Raising a lower bound for paired electrons, a few operators at a time: the valence electrons of [H₃C···H···H]⁻ with H1 1.09 Å from C and 2.07 Å from H6

The reacting complex [H₃C···H···H]⁻, with H1 1.09 Å from C and 2.07 Å from H6, in a straight line. Bond lengths in Å: C–H3, C–H4, C–H5 1.08. We keep 10 electrons in 9 localized RHF/def2-SVP orbitals, and freeze the other 2. Filled in the mean field: 1 = σ(C–H3), 2 = σ(C–H4), 3 = σ(C–H5), 4 = σ(H1–C), 5 = s(H6). Empty: 6 = σ*(C–H3), 7 = σ*(C–H4), 8 = σ*(C–H5), 9 = σ*(H1–C).

We keep only the states in which every orbital is empty or holds a pair (seniority zero), so that each orbital is a pseudospin. Let b_p remove the pair from orbital p, and n_p = b_p†b_p. Operators on different orbitals commute, b_p b_p = 0 and b_p b_p† = 1 − n_p. Then H = Σ ε_p n_p + Σ_(p<q) [V_pq n_p n_q + K_pq (b_p†b_q + b_q†b_p)], where ε is the energy of a pair, V the repulsion of two pairs and K the exchange integral. It is defined by these rounded values, in millihartree, and any others are zero.
ε1 = −7006, ε2 = −7006, ε3 = −7007, ε4 = −7259, ε5 = −3236, ε6 = −5509, ε7 = −5509, ε8 = −5509, ε9 = −5424
V12 = 1562, V13 = 1562, V14 = 1606, V15 = 623, V16 = 2204, V17 = 1620, V18 = 1621, V19 = 1538, V23 = 1562, V24 = 1606, V25 = 623, V26 = 1620, V27 = 2204, V28 = 1621, V29 = 1538, V34 = 1606, V35 = 623, V36 = 1621, V37 = 1621, V38 = 2205, V39 = 1538, V45 = 879, V46 = 1672, V47 = 1672, V48 = 1672, V49 = 2193, V56 = 629, V57 = 629, V58 = 629, V59 = 970, V67 = 1688, V68 = 1688, V69 = 1603, V78 = 1688, V79 = 1603, V89 = 1603
K12 = 16, K13 = 16, K14 = 18, K16 = 150, K17 = 20, K18 = 20, K19 = 16, K23 = 16, K24 = 18, K26 = 20, K27 = 150, K28 = 20, K29 = 16, K34 = 18, K36 = 20, K37 = 20, K38 = 150, K39 = 16, K45 = 4, K46 = 22, K47 = 22, K48 = 22, K49 = 146, K56 = 1, K57 = 1, K58 = 1, K59 = 21, K67 = 22, K68 = 22, K69 = 19, K78 = 22, K79 = 19, K89 = 19

E₀ is the lowest energy of this H for 5 pairs. Leaving out states can only raise the energy, so a lower bound for this H is not one for the whole active space. ⟨H⟩ is linear in the moments, the expectation values of normal-ordered products. As H is real, we can take the state to be real, so that a product and its adjoint have the same moment. Minimizing ⟨H⟩ over all values of the moments that meet a chosen set of necessary conditions is a semidefinite program, and gives a lower bound (the moment or sum-of-squares hierarchy, or bootstrap).

The conditions that we impose are:
- Products of occupations have the moments of some probability distribution over determinants with 5 pairs. Any other moment has the box bounds ±0.5.
- The square O†O has ⟨O†O⟩ ≥ 0 for every real combination O of the operators in a chosen basis, so that their moment matrix ⟨A†B⟩ is positive semidefinite. The basis can hold products of b, b† and n on up to two orbitals. The matrix has a block for each change in the number of pairs: b (with nb), b† (with nb†), b†b (with 1, n and nn), bb and b†b†. A moment enters the program when it first appears in H or in a condition, so a larger basis can bring new unknowns. So we test a candidate on the known part of its matrix, leaving out the operators whose products with it are new moments.

This H is small enough to diagonalize, so we do that first. To make a trial state, we take the main kets of the exact lowest state, and optimize and round their amplitudes. This trial state, which we don't normalize, gives an upper bound. Its kets list the orbitals that hold a pair.
ψ = 500|1 2 3 4 5⟩ − 44|2 3 4 5 6⟩ − 44|1 3 4 5 7⟩ − 44|1 2 4 5 8⟩ − 42|1 2 3 5 9⟩ − 5|1 2 3 4 9⟩ − 4|1 2 3 5 6⟩ − 4|1 2 4 5 6⟩ − 4|1 3 4 5 6⟩ − 4|1 2 3 5 7⟩ − 4|1 2 4 5 7⟩ − 4|2 3 4 5 7⟩ + 4|3 4 5 6 7⟩ − 4|1 2 3 5 8⟩ − 4|1 3 4 5 8⟩ − 4|2 3 4 5 8⟩ + 4|2 4 5 6 8⟩ + 4|1 4 5 7 8⟩ + 4|2 3 5 6 9⟩ + 4|1 3 5 7 9⟩ + 4|1 2 5 8 9⟩ − 2|1 2 4 5 9⟩ − 2|1 3 4 5 9⟩ − 2|2 3 4 5 9⟩
Its energy is U ≈ −19315.515, and its correlation energy, counted from its first ket, is 54. The orbitals hold 1.98, 1.98, 1.98, 1.99, 2.00, 0.02, 0.02, 0.02 and 0.01 electrons. By the gap we mean U minus the lower bound, and by a gain or loss a rise or fall of the lower bound. We also use E₀ to judge our progress and decide when to stop.

We start with an empty basis. The bound is then −20345.

At each step we look for single operators or small groups that would rule out the current minimizer, and shortlist them, mainly by cheap estimates that use ψ. We try each candidate by solving again, and keep the one that raises the bound most per operator. Those that we show or work through are picked afterwards: the winner, and a sample that favours large gains and violations. Choices are made before rounding, and ties or very near ties are broken arbitrarily. Gains, losses and computed bounds follow from the rounded gaps, so a very small gain or loss shows as zero. Moments, matrix entries, weights and other diagnostics are each rounded from unrounded values, so they can disagree in the last digits, or show as zero when small. Numbers are computed in floating point unless they are called proved. Proved bounds are rounded outwards, and the windows between them come from the printed numbers, as do percentages. By the minimizer we mean the optimal moments, taken near their analytic centre if they aren't unique.

The dual solution is a certificate: it writes ⟨H⟩ as the bound plus nonnegative terms, such as weighted squares. A term's slack is its value in ψ, so the slacks add up to the gap and show where the bound, or ψ, falls short. In a tight certificate, an operator's square can therefore have a large weight only if the operator nearly annihilates ψ. A certificate's split into squares isn't unique, so squares that we quote in different places can come from different splits.

Step 1. The gap is 1029. We try 13 candidates, and show 9.
Terms with most slack, taking at most one from each block: 300(0.5 + ⟨b1†b6⟩) has 124; 300(0.5 + ⟨b2†b7⟩) has 124; 300(0.5 + ⟨b3†b8⟩) has 124.
(a) The minimizer has ⟨b3†b8⟩ = −0.5 (−0.09 in ψ; coefficient 300 in ⟨H⟩, counting every term with this moment), ⟨n3⟩ = 1, ⟨n8⟩ = 0 and ⟨n3n8⟩ = 0. For O = b3†b8 + 0.4 n3,
⟨O†O⟩ = [⟨n8⟩ − ⟨n3n8⟩] + 0.16⟨n3⟩ + 0.8⟨b3†b8⟩ = 0.00 + 0.16 − 0.40 = −0.24, against 0.10 in ψ.
Adding n3 and b3†b8 would constrain ⟨b3†b8⟩, whose box-bound term has slack 124. They gain 136.
(b) For O = n8b3† + 0.4 b8†,
⟨O†O⟩ = [⟨n8⟩ − ⟨n3n8⟩] + 0.16[1 − ⟨n8⟩] + 0.8⟨b3†b8⟩ = 0.00 + 0.16 − 0.40 = −0.24, against 0.10 in ψ.
Adding b8† and n8b3† would constrain ⟨b3†b8⟩, whose box-bound term has slack 124. They gain 136.
(c) The minimizer has ⟨b7†b8⟩ = −0.5 (0.00 in ψ; coefficient 44 in ⟨H⟩), ⟨b7†b9⟩ = −0.5 (0.00 in ψ; coefficient 38 in ⟨H⟩), ⟨b8†b9⟩ = −0.5 (0.00 in ψ; coefficient 38 in ⟨H⟩), ⟨n7⟩ = 0 and ⟨n9⟩ = 0. For O = b7 + b8 + b9,
⟨O†O⟩ = ⟨n7⟩ + ⟨n8⟩ + ⟨n9⟩ + 2⟨b7†b8⟩ + 2⟨b7†b9⟩ + 2⟨b8†b9⟩ = 0.00 + 0.00 + 0.00 − 1.00 − 1.00 − 1.00 = −3.00, against 0.03 in ψ.
Adding b7, b8 and b9 would constrain ⟨b7†b8⟩, ⟨b7†b9⟩ and ⟨b8†b9⟩, whose box-bound terms have slack 22 + 19 + 19 = 60. They gain 60.
Gains from other candidates: n1 and b1†b6 → 136; b3 and b8 → 136; b1†, b3† and b4† → 52; n1b6† and n6b1† → 136; n2b7† and n7b2† → 136; n3b8† and n8b3† → 136.
We keep n3 and b3†b8. To see why b3†b8 and n3 go together, note that b3†b8|1 2 4 5 8⟩ = n3|1 2 3 4 5⟩. These kets have amplitudes −44 and 500 in ψ, so they cancel in b3†b8 + 0.088 n3. Its square averages to 0.000006 in ψ, against 0.0077 for b3†b8 alone. The new certificate has n3 in the square of b3†b8 + 0.09 n3, with weight 1701, and its cross terms with n3 supply all of the coefficient 300 of ⟨b3†b8⟩ in ⟨H⟩.

Step 2. The gap is 893. We try 14 candidates, and show 11.
(a) The minimizer has ⟨b1†b6⟩ = −0.5 (−0.09 in ψ; coefficient 300 in ⟨H⟩), ⟨n1⟩ = 1, ⟨n6⟩ = 0 and ⟨n1n6⟩ = 0. For O = b1†b6 + 0.4 n1,
⟨O†O⟩ = [⟨n6⟩ − ⟨n1n6⟩] + 0.16⟨n1⟩ + 0.8⟨b1†b6⟩ = 0.00 + 0.16 − 0.40 = −0.24, against 0.10 in ψ.
Adding n1 and b1†b6 would bring in the new moments ⟨n1b3†b8⟩, ⟨n3b1†b6⟩ and ⟨b1†b8†b3b6⟩, and constrain ⟨b1†b6⟩, whose box-bound term has slack 124. They gain 137, though neither helps alone.
(b) For O = n6b1† + 0.4 b6†,
⟨O†O⟩ = [⟨n6⟩ − ⟨n1n6⟩] + 0.16[1 − ⟨n6⟩] + 0.8⟨b1†b6⟩ = 0.00 + 0.16 − 0.40 = −0.24, against 0.10 in ψ.
Adding b6† and n6b1† would constrain ⟨b1†b6⟩, whose box-bound term has slack 124. They gain 137.
(c) For O = b6 + 0.4 b1,
⟨O†O⟩ = ⟨n6⟩ + 0.16⟨n1⟩ + 0.8⟨b1†b6⟩ = 0.00 + 0.16 − 0.40 = −0.24, against 0.10 in ψ.
Adding b1 and b6 would constrain ⟨b1†b6⟩, whose box-bound term has slack 124. They gain 137.
Gains from other candidates: b3†b4 → 15; b3†b6 → 20; b3†b9 → 16; b6, b7 and b9 → 60; b1†, b2† and b4† → 52; b7† and n7b2† → 137; n1b6† and n6b1† → 137; n2b7† and n7b2† → 137.
We keep n1 and b1†b6. Note that b1†b6|2 3 4 5 6⟩ = n1|1 2 3 4 5⟩. These kets have amplitudes −44 and 500 in ψ, so they cancel in b1†b6 + 0.088 n1. Its square averages to 0.000006 in ψ, against 0.0077 for b1†b6 alone. The new certificate has n1 in the square of b1†b6 + 0.09 n1, with weight 1699, and its cross terms with n1 supply all of the coefficient 300 of ⟨b1†b6⟩ in ⟨H⟩.

Step 3. The gap is 756. We try 19 candidates, and show 11.
(a) The minimizer has ⟨b7†b8⟩ = −0.5 (0.00 in ψ; coefficient 44 in ⟨H⟩), ⟨b2†b8⟩ = −0.5 (−0.01 in ψ; coefficient 40 in ⟨H⟩), ⟨b2†b7⟩ = −0.5 (−0.09 in ψ; coefficient 300 in ⟨H⟩), ⟨n2⟩ = 1, ⟨n7⟩ = 0 and ⟨n8⟩ = 0.01. For O = b7 + b8 + 0.6 b2,
⟨O†O⟩ = ⟨n7⟩ + ⟨n8⟩ + 0.36⟨n2⟩ + 2⟨b7†b8⟩ + 1.2⟨b2†b7⟩ + 1.2⟨b2†b8⟩ = 0.00 + 0.01 + 0.36 − 1.00 − 0.60 − 0.60 = −1.83, against 0.26 in ψ.
Adding b2, b7 and b8 would constrain ⟨b2†b7⟩, ⟨b7†b8⟩ and ⟨b2†b8⟩, whose box-bound terms have slack 124 + 22 + 20 = 166. They gain 175.
(b) The minimizer has ⟨b1†b3⟩ = −0.5 (0.00 in ψ; coefficient 32 in ⟨H⟩), ⟨n1⟩ = 0.99, ⟨n3⟩ = 0.99 and ⟨n1n3⟩ = 0.98. For O = b1†b3 + 0.8 n1 − 0.5 n3,
⟨O†O⟩ = [⟨n3⟩ − ⟨n1n3⟩] + 0.64⟨n1⟩ + 0.25⟨n3⟩ + 1.6⟨b1†b3⟩ − 0.8⟨n1n3⟩ = 0.01 + 0.63 + 0.25 − 0.80 − 0.78 = −0.69, against 0.11 in ψ.
Adding b1†b3 would bring in the new moment ⟨n1b3†b6⟩, and constrain ⟨b3†b6⟩ and ⟨b1†b3⟩, whose box-bound terms have slack 20 + 16 = 36. It gains 16.
(c) The minimizer has ⟨n2n7⟩ = 0. For O = b2†b7 + 0.4 n2,
⟨O†O⟩ = [⟨n7⟩ − ⟨n2n7⟩] + 0.16⟨n2⟩ + 0.8⟨b2†b7⟩ = 0.00 + 0.16 − 0.40 = −0.24, against 0.10 in ψ.
Adding n2 and b2†b7 would bring in 6 new moments, and constrain ⟨b2†b7⟩, whose box-bound term has slack 124. They gain 137, though neither helps alone.
Gains from other candidates: b1†b4 → 15; b1†b7 → 20; b1†b9 → 16; b3†b1 → 16; b3†b2 → 13; b2, b6 and b7 → 175; b2 and b7 → 137; n2b7† and n7b2† → 137.
We keep n2 and b2†b7. Note that b2†b7|1 3 4 5 7⟩ = n2|1 2 3 4 5⟩. These kets have amplitudes −44 and 500 in ψ, so they cancel in b2†b7 + 0.088 n2. Its square averages to 0.000006 in ψ, against 0.0077 for b2†b7 alone. The new certificate has n2 in the square of b2†b7 + 0.09 n2, with weight 1699, and its cross terms with n2 supply all of the coefficient 300 of ⟨b2†b7⟩ in ⟨H⟩.

Step 4. The gap is 619. We try 25 candidates, and show 8.
Terms with most slack: 292(0.5 + ⟨b4†b9⟩) has 122.
(a) The minimizer has ⟨b4†b9⟩ = −0.5 (−0.08 in ψ; coefficient 292 in ⟨H⟩), ⟨n4⟩ = 1, ⟨n9⟩ = 0 and ⟨n4n9⟩ = 0. For O = b4†b9 + 0.4 n4,
⟨O†O⟩ = [⟨n9⟩ − ⟨n4n9⟩] + 0.16⟨n4⟩ + 0.8⟨b4†b9⟩ = 0.00 + 0.16 − 0.40 = −0.24, against 0.10 in ψ.
Adding n4 and b4†b9 would bring in 9 new moments, and constrain ⟨b4†b9⟩, whose box-bound term has slack 122. They gain 134, though neither helps alone.
(b) The minimizer has ⟨b2†b3⟩ = −0.5 (0.00 in ψ; coefficient 32 in ⟨H⟩), ⟨n2⟩ = 0.99, ⟨n3⟩ = 0.99 and ⟨n2n3⟩ = 0.98. For O = b3†b2 + 0.8 n3 − 0.5 n2,
⟨O†O⟩ = [⟨n2⟩ − ⟨n2n3⟩] + 0.64⟨n3⟩ + 0.25⟨n2⟩ + 1.6⟨b2†b3⟩ − 0.8⟨n2n3⟩ = 0.01 + 0.63 + 0.25 − 0.80 − 0.78 = −0.69, against 0.11 in ψ.
Adding b3†b2 would bring in the new moments ⟨n1b2†b3⟩, ⟨b1†b2†b3b6⟩ and ⟨n3b2†b8⟩, and constrain ⟨b2†b8⟩ and ⟨b2†b3⟩, whose box-bound terms have slack 20 + 16 = 36. It gains 15.
Gains from other candidates: b1†b4 → 15; b2†b1 → 15; b3†b1 → 15; b4, b6 and b9 → 171; b4, b8 and b9 → 171; n4b9† and n9b4† → 134.
We keep n4 and b4†b9. Note that b4†b9|1 2 3 5 9⟩ = n4|1 2 3 4 5⟩. These kets have amplitudes −42 and 500 in ψ, so they cancel in b4†b9 + 0.084 n4. Its square averages to 0.000006 in ψ, against 0.0070 for b4†b9 alone. The new certificate has n4 in the square of b4†b9 + 0.08 n4, with weight 1733, and its cross terms with n4 supply all of the coefficient 292 of ⟨b4†b9⟩ in ⟨H⟩.

Step 5. The gap is 485. We try 32 candidates, and show 7.
The off-diagonal moments that lower the minimizer's energy most, relative to ψ, are ⟨b6†b7⟩ = −0.5 (0.00 in ψ; coefficient 44 in ⟨H⟩), ⟨b6†b8⟩ = −0.5 (0.00 in ψ; coefficient 44 in ⟨H⟩), ⟨b7†b8⟩ = −0.5 (0.00 in ψ; coefficient 44 in ⟨H⟩) and ⟨b4†b6⟩ = −0.5 (−0.01 in ψ; coefficient 44 in ⟨H⟩).
Gains from some candidates: b1†b4 → 17; b1†b9 → 13; b4†b2 → 17; b4†b3 → 17; b6, b7 and b8 → 65; b6, b8 and b9 → 59; b4†, n4b3† and n4b8† → 36.
A larger group can help where its members can't. So when progress is slow, we may also add many of a block's operators at once, and repeatedly drop those that the certificate needs least. Of the groups along the way that are small enough for one step (never over 14) and keep over 15% of the gain that the pruning starts with, we take the one that gains most per operator. Blocks that lack fewer than four operators are left out. A dash means that the operators added gain too little to be worth pruning, or that pruning left no such group. In blocks b†b, b and b† the pruning starts from only 40 of the missing operators.
block | missing operators | group left by pruning | its gain | per operator
b†b | 110 | 1, b1†b4, b1†b8, b2†b8, b4†b1, b4†b8, b6†b1, b6†b2, n6, b7†b1, b7†b2, b7†b3, b7†b4, b9†b4 | 185 | 13
b† | 81 | n7b9†, n9b7† | 18 | 9.0
We also try blocks b, bb and b†b†, but get no group there.
We keep b6, b7 and b8.

In tables, O combines the new operators, and perhaps some already in the basis, so that its square has a negative average at the minimizer.

Step 6. The gap is 420. We try 32 candidates, and show 6.
Terms with most slack: 44(0.5 + ⟨b4†b6⟩) has 22; 44(0.5 + ⟨b4†b7⟩) has 22; 44(0.5 + ⟨b4†b8⟩) has 22.
add | O | ⟨O†O⟩ | in ψ | gain
b4†b1 | b4†b1 + 0.8 n4 − 0.5 n1 | −0.70 | 0.10 | 18
b1, b4, b9 | b8 + 0.9 b9 + 0.6 b1 + 0.4 b4 | −2.2 | 0.45 | 176
b2, b3, b9 | b6 + b9 + 0.6 b2 + 0.6 b3 | −3.0 | 0.70 | 167
b4, b5, b9 | b8 + 0.9 b9 + 0.6 b5 + 0.4 b4 | −2.2 | 0.46 | 139
b9 | b8 + b9 | −1.0 | 0.02 | 57
b4†, n4b3†, n4b8† | b4† + 0.9 n4b3† + 0.4 n4b8† | −1.2 | 0.10 | 36
We keep b1, b4 and b9. Note that b9|1 2 3 5 9⟩ = b4|1 2 3 4 5⟩. These kets have amplitudes −42 and 500 in ψ, so they cancel in b9 + 0.084 b4. Its square averages to 0.00015 in ψ, against 0.0072 for b9 alone. The new certificate has b4 in the square of b9 + 0.15 b6 + 0.15 b7 + 0.11 b4 + …, with weight 1278, and its cross terms with b4 supply all of the coefficient 44 of ⟨b4†b6⟩ in ⟨H⟩.

Step 7. The gap is 244.4. We try 30 candidates, and show 9.
(a) The minimizer has ⟨b3†b9⟩ = −0.5 (0.00 in ψ; coefficient 32 in ⟨H⟩), ⟨b3†b6⟩ = −0.5 (−0.01 in ψ; coefficient 40 in ⟨H⟩), ⟨n3⟩ = 0.99, ⟨n6⟩ = 0.01, ⟨n9⟩ = 0.01 and ⟨b6†b9⟩ = 0.00. For O = b6 + b9 + 0.7 b3,
⟨O†O⟩ = ⟨n6⟩ + ⟨n9⟩ + 0.49⟨n3⟩ + 2⟨b6†b9⟩ + 1.4⟨b3†b6⟩ + 1.4⟨b3†b9⟩ = 0.01 + 0.01 + 0.49 + 0.00 − 0.70 − 0.70 = −0.89, against 0.49 in ψ.
Adding b3 would constrain ⟨b3†b6⟩, ⟨b3†b7⟩, ⟨b3†b4⟩, ⟨b1†b3⟩ and ⟨b3†b9⟩, whose box-bound terms have slack 20 + 20 + 18 + 16 + 16 = 90. It gains 68.8.
(b) The minimizer has ⟨b2†b9⟩ = −0.5 (0.00 in ψ; coefficient 32 in ⟨H⟩), ⟨b2†b6⟩ = −0.5 (−0.01 in ψ; coefficient 40 in ⟨H⟩), ⟨n2⟩ = 0.99 and ⟨b2†b3⟩ = −0.5. For O = b6 + b9 + 0.8 b2 + 0.8 b3,
⟨O†O⟩ = ⟨n6⟩ + ⟨n9⟩ + 0.64⟨n2⟩ + 0.64⟨n3⟩ + 2⟨b6†b9⟩ + 1.6⟨b2†b6⟩ + 1.6⟨b3†b6⟩ + 1.6⟨b2†b9⟩ + 1.6⟨b3†b9⟩ + 1.28⟨b2†b3⟩ = 1.29 (diagonal) − 3.84 (cross terms) = −2.55, against 1.3 in ψ.
Adding b2 and b3 would constrain ⟨b2†b6⟩, ⟨b2†b8⟩, ⟨b3†b6⟩, ⟨b3†b7⟩ and 7 more, whose box-bound terms have slack 20 + 20 + 20 + 20 + 116 = 196. They gain 162.1, and separately they gain 68.8 and 68.8.
Gains from other candidates: b3†b2 → 15.6; b3†b6 → 16.6; b4†b2 → 17.7; b4†b3 → 17.7; b2 → 68.8; b1†, b3† and b4† → 45.3; n2b4† and n4b2† → 17.7.
We keep b2 and b3. The new certificate has b2 in the square of b7 + 0.17 b2 + 0.13 b6 + 0.13 b8 + …, with weight 865, and its cross terms with b2 supply all of the coefficient 40 of ⟨b2†b8⟩ in ⟨H⟩.

Step 8. The gap is 82.3. We try 32 candidates, and show 10.
Terms with most slack: the square of b4 + 0.82 b1 + 0.82 b2 + 0.82 b3 + … with weight 20 has 54; 42(0.5 + ⟨b5†b9⟩) has 21.
(a) The minimizer has ⟨b5†b9⟩ = −0.5 (−0.01 in ψ; coefficient 42 in ⟨H⟩), ⟨n5⟩ = 1, ⟨n9⟩ = 0.01 and ⟨n5n9⟩ = 0.01. For O = b5†b9 + 0.4 n5,
⟨O†O⟩ = [⟨n9⟩ − ⟨n5n9⟩] + 0.16⟨n5⟩ + 0.8⟨b5†b9⟩ = 0.00 + 0.16 − 0.40 = −0.24, against 0.15 in ψ.
Adding n5 and b5†b9 would bring in 12 new moments. They gain 20.8, though neither helps alone.
(b) The minimizer has ⟨b1†b3⟩ = −0.40 (0.00 in ψ; coefficient 32 in ⟨H⟩), ⟨n1⟩ = 0.99, ⟨n3⟩ = 0.99 and ⟨n1n3⟩ = 0.988. For O = b1 − 0.9 n3b1 + 0.4 b3,
⟨O†O⟩ = ⟨n1⟩ + 0.81⟨n1n3⟩ + 0.16⟨n3⟩ − 1.8⟨n1n3⟩ + 0.8⟨b1†b3⟩ = 0.990 + 0.800 + 0.158 − 1.778 − 0.320 = −0.150, against 0.18 in ψ.
Adding n3b1 would bring in 5 new moments. It gains 0.0.
(c) The minimizer has ⟨b5†b6⟩ = −0.5 (0.00 in ψ; coefficient 2 in ⟨H⟩), ⟨n6⟩ = 0.01 and ⟨b6†b9⟩ = 0.00. For O = b6 + b9 + 0.7 b5,
⟨O†O⟩ = ⟨n6⟩ + ⟨n9⟩ + 0.49⟨n5⟩ + 2⟨b6†b9⟩ + 1.4⟨b5†b6⟩ + 1.4⟨b5†b9⟩ = 0.01 + 0.01 + 0.49 + 0.00 − 0.70 − 0.70 = −0.89, against 0.49 in ψ.
Adding b5 would bring in the new moments ⟨b1†b5⟩, ⟨b2†b5⟩ and ⟨b3†b5⟩. It gains 25.2.
Gains from other candidates: b4†b1 → 0.3; b4†b3 → 0.3; b4†b5 → 3.7; n3b2 → 0.0; b4†, b5† and b9† → 24.8; b9† and n9b5† → 20.8; n5b9† and n9b5† → 20.8.
We keep b5. The new certificate has b5 in the square of b9 + 0.07 b4 + 0.05 b6 + 0.012 b5 + …, with weight 1703, and its cross terms with b5 supply all of the coefficient 42 of ⟨b5†b9⟩ in ⟨H⟩.

If a square averages to −v at the minimizer, forcing it up to zero should raise the bound by about kv²/2, where k is its stiffness. A new operator often gains more than that, since it allows other squares too. One extra solve gives the stiffness of every square: 1/k = gᵀ(∇²Φ)⁻¹g, where g is the gradient of that average with respect to the independent moments, and Φ = −μ Σ log det is the interior-point solver's barrier, summed over the blocks and scalar inequalities, at the central path's point with μ = gap/200. These estimates can be a poor guide, so we leave them out at steps where box bounds account for much of the gap, and out of a step's table, or its set of worked examples, if that has an estimate far above the gap.

Step 9. The gap is 57.1. We try 31 candidates, and show 10.
(a) The minimizer has ⟨b1†b4⟩ = −0.5 (0.00 in ψ; coefficient 36 in ⟨H⟩), ⟨b1†b3⟩ = −0.40 (0.00 in ψ; coefficient 32 in ⟨H⟩), ⟨n1⟩ = 0.99, ⟨n3⟩ = 0.99, ⟨n4⟩ = 1.00 and ⟨b3†b4⟩ = −0.17. For O = b1† + 0.9 b4† + 0.8 b3†,
⟨O†O⟩ = [1 − ⟨n1⟩] + 0.81[1 − ⟨n4⟩] + 0.64[1 − ⟨n3⟩] + 1.8⟨b1†b4⟩ + 1.6⟨b1†b3⟩ + 1.44⟨b3†b4⟩ = 0.01 + 0.00 + 0.01 − 0.90 − 0.64 − 0.24 = −1.76, against 0.02 in ψ.
Adding b1†, b3† and b4† would give the enlarged matrix the lowest eigenvalue −0.73, whose eigenvector's square has stiffness 52, which suggests a gain of 14. They gain 14.0.
(b) The minimizer has ⟨b4†b5⟩ = −0.5 (0.00 in ψ; coefficient 8 in ⟨H⟩), ⟨n5⟩ = 1 and ⟨n4n5⟩ = 1.00. For O = b4 − 0.9 n5b4 + 0.4 b5,
⟨O†O⟩ = ⟨n4⟩ + 0.81⟨n4n5⟩ + 0.16⟨n5⟩ − 1.8⟨n4n5⟩ + 0.8⟨b4†b5⟩ = 1.00 + 0.81 + 0.16 − 1.80 − 0.40 = −0.23, against 0.17 in ψ.
Adding n5b4 would bring in 7 new moments, and give eigenvalue −0.12 and stiffness 190, so we expect 1.4. It gains 2.5.
Gains from other candidates: the constant and b5†b4 → 2.6; b3†b1 → 0.0; b4†b1 → 0.4; b4†b2 → 0.4; b4†b5 → 2.2; n4b2 → 0.2; n4b5 → 2.2; b2†, b3† and b4† → 14.0.
We keep b1†, b3† and b4†.

Step 10. The gap is 43.1. We try 31 candidates, and show 8.
Terms with most slack: 29(0.5 + ⟨b2†b4⟩) has 14; 24(0.5 + ⟨b2†b3⟩) has 12; 24(0.5 + ⟨b1†b2⟩) has 12.
(a) The minimizer has ⟨b2†b4⟩ = −0.5 (0.00 in ψ; coefficient 36 in ⟨H⟩), ⟨n2⟩ = 0.99 and ⟨n4⟩ = 0.99. For O = b2† + b4†,
⟨O†O⟩ = [1 − ⟨n2⟩] + [1 − ⟨n4⟩] + 2⟨b2†b4⟩ = 0.01 + 0.01 − 1.00 = −0.98, against 0.02 in ψ.
Adding b2† would constrain ⟨b2†b4⟩, ⟨b2†b3⟩ and ⟨b1†b2⟩, whose box-bound terms have slack 14.4 + 12.1 + 12.1 = 38.6. It gains 38.7.
(b) The minimizer has ⟨n2n4⟩ = 0.99. For O = b4 − 0.9 n2b4 + 0.4 b2,
⟨O†O⟩ = ⟨n4⟩ + 0.81⟨n2n4⟩ + 0.16⟨n2⟩ − 1.8⟨n2n4⟩ + 0.8⟨b2†b4⟩ = 0.99 + 0.80 + 0.16 − 1.78 − 0.40 = −0.23, against 0.18 in ψ.
Adding n2b4 would bring in 6 new moments. It gains 12.2.
(c) The minimizer has ⟨b1†b2⟩ = −0.5 (0.00 in ψ; coefficient 32 in ⟨H⟩), ⟨n1⟩ = 0.99 and ⟨n1n2⟩ = 0.99. For O = b1†b2 + 0.8 n1 − 0.6 n2,
⟨O†O⟩ = [⟨n2⟩ − ⟨n1n2⟩] + 0.64⟨n1⟩ + 0.36⟨n2⟩ + 1.6⟨b1†b2⟩ − 0.96⟨n1n2⟩ = 0.00 + 0.63 + 0.36 − 0.80 − 0.95 = −0.76, against 0.057 in ψ.
Adding b1†b2 would bring in 5 new moments, and constrain ⟨b1†b2⟩, whose box-bound term has slack 12.1. It gains 11.9.
Gains from other candidates: b4†b2 → 14.3; b5† → 2.5; n1b2† → 12.0; n3b2† → 12.0; n3b5† → 0.1.
We keep b2†. The new certificate has b2† in the square of b4† + 0.84 b3† + 0.84 b1† + 0.84 b2†, with weight 17, and its cross terms with b2† supply 29 of the coefficient 36 of ⟨b2†b4⟩ in ⟨H⟩.

With 21 operators added, the bound is −19319.88 and the gap is 4.36. We stop here to keep the program small.

To see which of the first 9 choices still matter, we take each out of the final basis in turn:
operators | gain when added | loss if removed now
n3, b3†b8 | 136 | 0.00
n1, b1†b6 | 137 | 0.00
n2, b2†b7 | 137 | 0.00
n4, b4†b9 | 134 | 0.00
b6, b7, b8 | 65 | 310
b1, b4, b9 | 176 | 236.2
b2, b3 | 162.1 | 119.7
b5 | 25.2 | 24.72
b1†, b3†, b4† | 14.0 | 52.7

A cheaper search takes the candidate with the highest score per operator at each step, without trying the others. Let −v be the lowest eigenvalue that the candidate's block would have at the minimizer, and s the average in ψ of that eigenvector's square. From the same start, each score picks up to 14 operators, and stops sooner if it finds no candidate that fits. These are its picks, and the gap after each:
By the violation v: b6, b7 and b8 → 963; b9 → 906; b1 → 714; b2 → 518; b3 → 318; b4 → 82.3; b5 → 57.1; b4† and b5† → 54.5; b2† → 54.2; b1† → 40.6; b3† → 1.341.
By the relative violation v/(v + s): b4† and b5† → 1025; n4b1† → 1007; n4b2† → 989; n4b3† → 971; b9† → 817; b6† → 792; n6b1† → 656; n4b6† → 656; n6b2† → 636; n6b3† → 616; n9b2† → 600; n4b9† → 600; n9b1† → 582.
By their product v²/(v + s): b6, b7 and b9 → 969; b8 → 906; b1, b2 and b4 → 312; b3 → 82.3; b5 → 57.1; b4† and b5† → 54.5; b2† → 54.2; b1† → 40.6; b3† → 1.341.
The search above left 244.4 after 14 operators.

For a proof in whole numbers, we take the conditions that we chose, and leave out operators or split blocks wherever that loses little. We then search for whole numbers near their sum-of-squares certificate for 10⟨H⟩, by lattice reduction and simulated annealing, having found nothing good enough for 2⟨H⟩ or 4⟨H⟩. Each Gram matrix Z below is given by its lower triangle. It is positive semidefinite, since in Gaussian elimination every pivot is positive, and so Σ Z_AB ⟨A†B⟩ ≥ 0.

b9: 17102
b8: 190 16836
b7: 190 220 16823
b6: 190 220 220 16821
b1: 160 200 200 1500 141
b2: 160 200 1500 200 39 141
b3: 160 1500 200 200 38 38 140
b4: 1460 220 220 220 35 35 35 133
b5: 210 10 10 10 0 0 1 20 7
Pivots: 17102, 16834, 16818, 16813, 2.3, 0.39, 0.85, 0.36, 0.47

b4†: 220
b3†: 145 180
b2†: 145 122 175
b1†: 145 122 121 165
Pivots: 220, 84, 71, 57

Subtract the averages of all these from 10⟨H⟩. For example, these coefficients of 10⟨H⟩ split as follows:
⟨b1†b6⟩: 3000 = 3000 (b)
⟨b2†b7⟩: 3000 = 3000 (b)
⟨b3†b8⟩: 3000 = 3000 (b)
⟨b4†b9⟩: 2920 = 2920 (b)
⟨b5†b9⟩: 420 = 420 (b)
The part of the remainder that has only occupations is −740 − 70036⟨n1⟩ − 70026⟨n2⟩ − 70030⟨n3⟩ − 72503⟨n4⟩ − 32367⟨n5⟩ − 71911⟨n6⟩ − 71913⟨n7⟩ − 71926⟨n8⟩ − 71342⟨n9⟩ + 15620⟨n1n2⟩ + 15620⟨n1n3⟩ + 16060⟨n1n4⟩ + 6230⟨n1n5⟩ + 22040⟨n1n6⟩ + 16200⟨n1n7⟩ + 16210⟨n1n8⟩ + 15380⟨n1n9⟩ + 15620⟨n2n3⟩ + 16060⟨n2n4⟩ + 6230⟨n2n5⟩ + 16200⟨n2n6⟩ + 22040⟨n2n7⟩ + 16210⟨n2n8⟩ + 15380⟨n2n9⟩ + 16060⟨n3n4⟩ + 6230⟨n3n5⟩ + 16210⟨n3n6⟩ + 16210⟨n3n7⟩ + 22050⟨n3n8⟩ + 15380⟨n3n9⟩ + 8790⟨n4n5⟩ + 16720⟨n4n6⟩ + 16720⟨n4n7⟩ + 16720⟨n4n8⟩ + 21930⟨n4n9⟩ + 6290⟨n5n6⟩ + 6290⟨n5n7⟩ + 6290⟨n5n8⟩ + 9700⟨n5n9⟩ + 16880⟨n6n7⟩ + 16880⟨n6n8⟩ + 16030⟨n6n9⟩ + 16880⟨n7n8⟩ + 16030⟨n7n9⟩ + 16030⟨n8n9⟩.
Its lowest values on determinants are −193182 on n1n2n3n4n5, −193179 on n1n3n4n5n7, −193178 on n1n2n4n5n8, −193167 on n2n3n4n5n6, −193158 on n1n3n5n7n9 and −193157 on n1n2n5n8n9.
The rest is −2⟨b3†b5⟩ + 40⟨b4†b5⟩, which by the box bounds is at least −21.
So E₀ ≥ −193203/10. The computed bound was −19319.88, so this shorter proof gives up 0.42.

With the trial state, we have proved −19320.30 ≤ E₀ ≤ −19315.51, a window of 4.79, or 8.9% of ψ's correlation energy. Our earlier diagonalization gave E₀ ≈ −19315.61, so the lower bound is off by 4.69 and the upper by 0.10.